Weighted clusters for the spin-1/2 J–Q model on the bilayer square lattice, J = (1, 1), Q = 2

Spins 1/2 sit on the infinite bilayer square lattice. Its 2D cell has two sites (A1, A2), and A1(1,0) is A1 shifted by (1,0) cells. Each cell's five bonds form two symmetry classes:
class 1, J₁ = 1: A1–A1(1,0), A1–A1(0,1), A2–A2(1,0), A2–A2(0,1) (in a layer, making separate nets)
class 2, J₂ = 1: A1–A2 (rungs, making dimers)
H = Σ J Sᵢ·Sⱼ − Q Σ R counts each bond once, with Q = 2 and ħ = 1. Each cell has a term R on the rings A1–A1(0,1)–A1(1,1)–A1(1,0) and A2–A2(0,1)–A2(1,1)–A2(1,0). On a ring 1–2–3–4, R = Π₁₂Π₃₄ + Π₁₄Π₂₃, with the singlet projector Πᵢⱼ = 1/4 − Sᵢ·Sⱼ. Bound the ground-state energy per site, e.

Bounds are rounded outwards (lower ones down, upper ones up). Unless stated otherwise, gaps and percentages come from the printed numbers.

Let c₁, c₂ be the means of ⟨S·S⟩ over each class and r that of ⟨R⟩ over the rings. Then e = 2c₁ + 0.5 c₂ − 2r. One bond has S·S = −3/4, 1/4 at total spin 0, 1, with levels −0.75, 0.25. R lies between 0 and 3/2. Term by term, e ≥ −(5/2) × 0.75 − 3 = −4.8750.

Any state bounds e from above. These repeat a unit along the given cell vectors, perhaps with commuting or disjoint gates on top, so that interval arithmetic can evaluate them on the infinite lattice.
optimized unit | repeated by | e ≤
four unentangled spins | (1,1) (1,−1) | −1.625 + 10⁻⁶
two 12-site clusters | (4,0) (1,3) | −2.1071
one 16-site cluster joined by four 4-site gates | (2,2) (2,−2) | −2.2549

For Anderson's cluster bound, spread one cell's total couplings, 4 for c₁, 1 for c₂ and −4 for r, over the matching terms in a cluster, to make an operator W. Averaged over its symmetry copies, ⟨W⟩ = 2e in the ground state, so e ≥ λ/2 for its lowest eigenvalue λ. The weights can be tuned, and other terms added with weights that cancel over equivalent places, since neither changes that average. These are six of 40 clusters tried with tuned weights, each the best trade-off of bound and simplicity in its size range, except II, picked as a weaker contrast:
I, a class-1 bond with five of its eight neighbours: A1, A1(1,0), A1(0,1), A1(0,−1), A1(1,1), A1(1,−1), A2
II, a class-1 square with four of its twelve neighbours: A1, A1(1,0), A1(1,1), A1(0,1), A2, A2(1,0), A2(0,1), A2(1,1)
III, A1 with its five neighbours and three further sites: A1, A1(−1,0), A1(1,0), A1(0,1), A1(0,−1), A2, A2(−1,0), A1(1,1), A1(1,−1)
IV, A1 with its five neighbours and four further sites: A1, A2, A1(1,0), A1(−1,0), A1(0,1), A1(0,−1), A1(1,1), A1(1,−1), A1(−1,1), A1(−1,−1)
V, a class-1 square with nine of its twelve neighbours: A1, A1(1,0), A1(1,1), A1(0,1), A2(0,1), A2, A2(1,1), A1(−1,0), A1(1,2), A1(−1,1), A1(0,2), A1(0,−1), A1(2,1)
VI, a class-1 square with its twelve neighbours: A1, A1(1,0), A1(1,1), A1(0,1), A2, A2(1,0), A2(0,1), A2(1,1), A1(−1,0), A1(0,−1), A1(2,0), A1(1,−1), A1(−1,1), A1(0,2), A1(2,1), A1(1,2)

The table has certified lower bounds on e, with the number of free weights in brackets. The gap is from a row's best bound to the best trial state's energy, relative to 2.0049, that state's depth below the infinite-temperature energy −0.25.
cluster | sites | bonds by class | equal weights | tuned weights | added pair terms | added four-site terms | gap | seconds
I | 7 | 7+1 | −3.5450 | −3.0373 (3) | −3.0313 (6) | −3.0297 (20) | 39% | 0.1
II | 8 | 8+4 | −4.0069 | none free | none free | none free | 87% | 0.1
III | 9 | 9+2 | −3.5861 | −2.6611 (6) | −2.6168 (15) | −2.6059 (75) | 18% | 1
IV | 10 | 12+1 | −2.8620 | −2.5947 (1) | −2.5581 (3) | −2.5497 (11) | 15% | 0.5
V | 13 | 14+3 | −3.0718 | −2.5851 (8) | −2.4962 (32) | not run | 12% | 4
VI | 16 | 20+4 | −3.1291 | −2.5334 (5) | −2.4818 (11) | not run | 11% | 21
On VI, tuned weights close 68% of the gap from −3.1291 and added pair terms 5.9%. The 7 sites of I beat the 8 of II by 0.9772.

Number the sites of VI from 1 to 16. Each row's terms share its weight evenly.
for | terms | equal weight | mean in a ground state of that W | tuned weight
c₁ | 1–2, 1–4, 2–3, 3–4 | 0.8 | −0.445 | 3.94
c₁ | 1–9, 1–10, 2–11, 2–12, 3–15, 3–16, 4–13, 4–14 | 1.6 | −0.177 | 2.69
c₁ | 5–6, 5–7, 6–8, 7–8 | 0.8 | −0.497 | −0.17
c₁ | 9–13, 10–12, 11–15, 14–16 | 0.8 | −0.705 | −2.46
c₂ | 1–5, 2–6, 3–8, 4–7 | 1 | −0.061 | 1
r | 1–4–3–2 | −2/3 | 1.260 | −0.45
r | 2–3–15–11, 4–14–16–3, 9–13–4–1, 10–1–2–12 | −8/3 | 1.038 | −3.51
r | 5–7–8–6 | −2/3 | 1.484 | −0.04
Equal weights let c₁ be −0.705 on 9–13 but −0.177 on the equivalent 1–9. Tuning gives these two terms the weights −0.62 and 0.34, and both means become −0.344 in a mixture of the tuned W's lowest states. For total Sᶻ = 0, 1, 2, 3, 4, W's lowest levels are −5.0670, −5.0645, −5.0645, −4.9822, −4.9035, and no other sector goes below the least of them. With these rounded weights, interval Cholesky factorization proves W ≥ −5.0670, so e ≥ −2.5335. The table's −2.5334 comes from a separate certificate, with the weights tuned to seven decimals.

That optimum still tells apart operators that the lattice makes equivalent. Added terms equalize the sets (a), (b) and (c) in turn, each the best of up to four tried, using three of the six further free weights.
set | added terms | mean just before its turn | weight
(a) | S·S on 1–15, 1–16, 2–13, 2–14, 3–9, 3–10, 4–11, 4–12 | −0.142 | 1.027
(a) | S·S on 9–12, 9–14, 10–11, 10–13, 11–16, 12–15, 13–16, 14–15 | −0.217 | −1.027
(b) | S·S on 1–8, 2–7, 3–5, 4–6 | −0.137 | 0.465
(b) | S·S on 5–12, 5–13, 6–10, 6–15, 7–9, 7–16, 8–11, 8–14 | −0.266 | −0.465
(c) | S·S on 1–6, 1–7, 2–5, 2–8, 3–6, 3–7, 4–5, 4–8 | 0.122 | −0.552
(c) | S·S on 5–9, 5–10, 6–11, 6–12, 7–13, 7–14, 8–15, 8–16 | 0.175 | 0.552
The eight earlier weights are now 2.212, 4.043, −0.057, −2.198, 1, −1.188, −2.814, 0.002. With this rounding, W ≥ −4.9674, so e ≥ −2.4837, a gain of 0.0498. With unrounded weights, the three steps bring 44%, 32% and 24% of the gain. The table's −2.4818 comes from a separate certificate, with all eleven free weights tuned to seven decimals.

The best lower bound is the table's entry for VI with added pair terms, whose certificate isn't printed. So −2.4818 ≤ e ≤ −2.2549, which is 0.6299 to 0.8568 below the unentangled state's −1.625. Diagonalizing 20 sites with periods (3,−1) (1,3) gives an uncertified −2.4216.
uncertified mean | optimum of cluster VI | best trial state | difference × coefficient in e
c₁ | −0.3358 | −0.3237 | 0.0242
c₂ | −0.1292 | −0.1605 | −0.0157
r | 0.8728 | 0.7637 | 0.2182
The last column adds up to 0.2267, which differs from cluster VI's gap of 0.2269 owing to rounding.

Retuning cluster V, without added terms, at other values of Q gives these bounds, beside its uncertified means:
Q | e ≥ | c₁ | c₂ | r
0.5 | −1.2585 | −0.35 | −0.26 | 0.85
1 | −1.6921 | −0.35 | −0.21 | 0.88
1.5 | −2.1362 | −0.35 | −0.18 | 0.89
2.5 | −3.0369 | −0.35 | −0.15 | 0.91
3 | −3.4904 | −0.35 | −0.14 | 0.91
4 | −4.4005 | −0.34 | −0.13 | 0.91
Used as a trial state at another Q, the original ground state has energy e + (−r)(Q − 2), which can't be below that row's bound. Since e ≤ −2.2549, Q = 4 gives r ≤ (−4.4005 + 2.2549)/(−2) ≤ 1.073 and Q = 0.5 gives r ≥ (−1.2585 + 2.2549)/1.5 ≥ 0.664.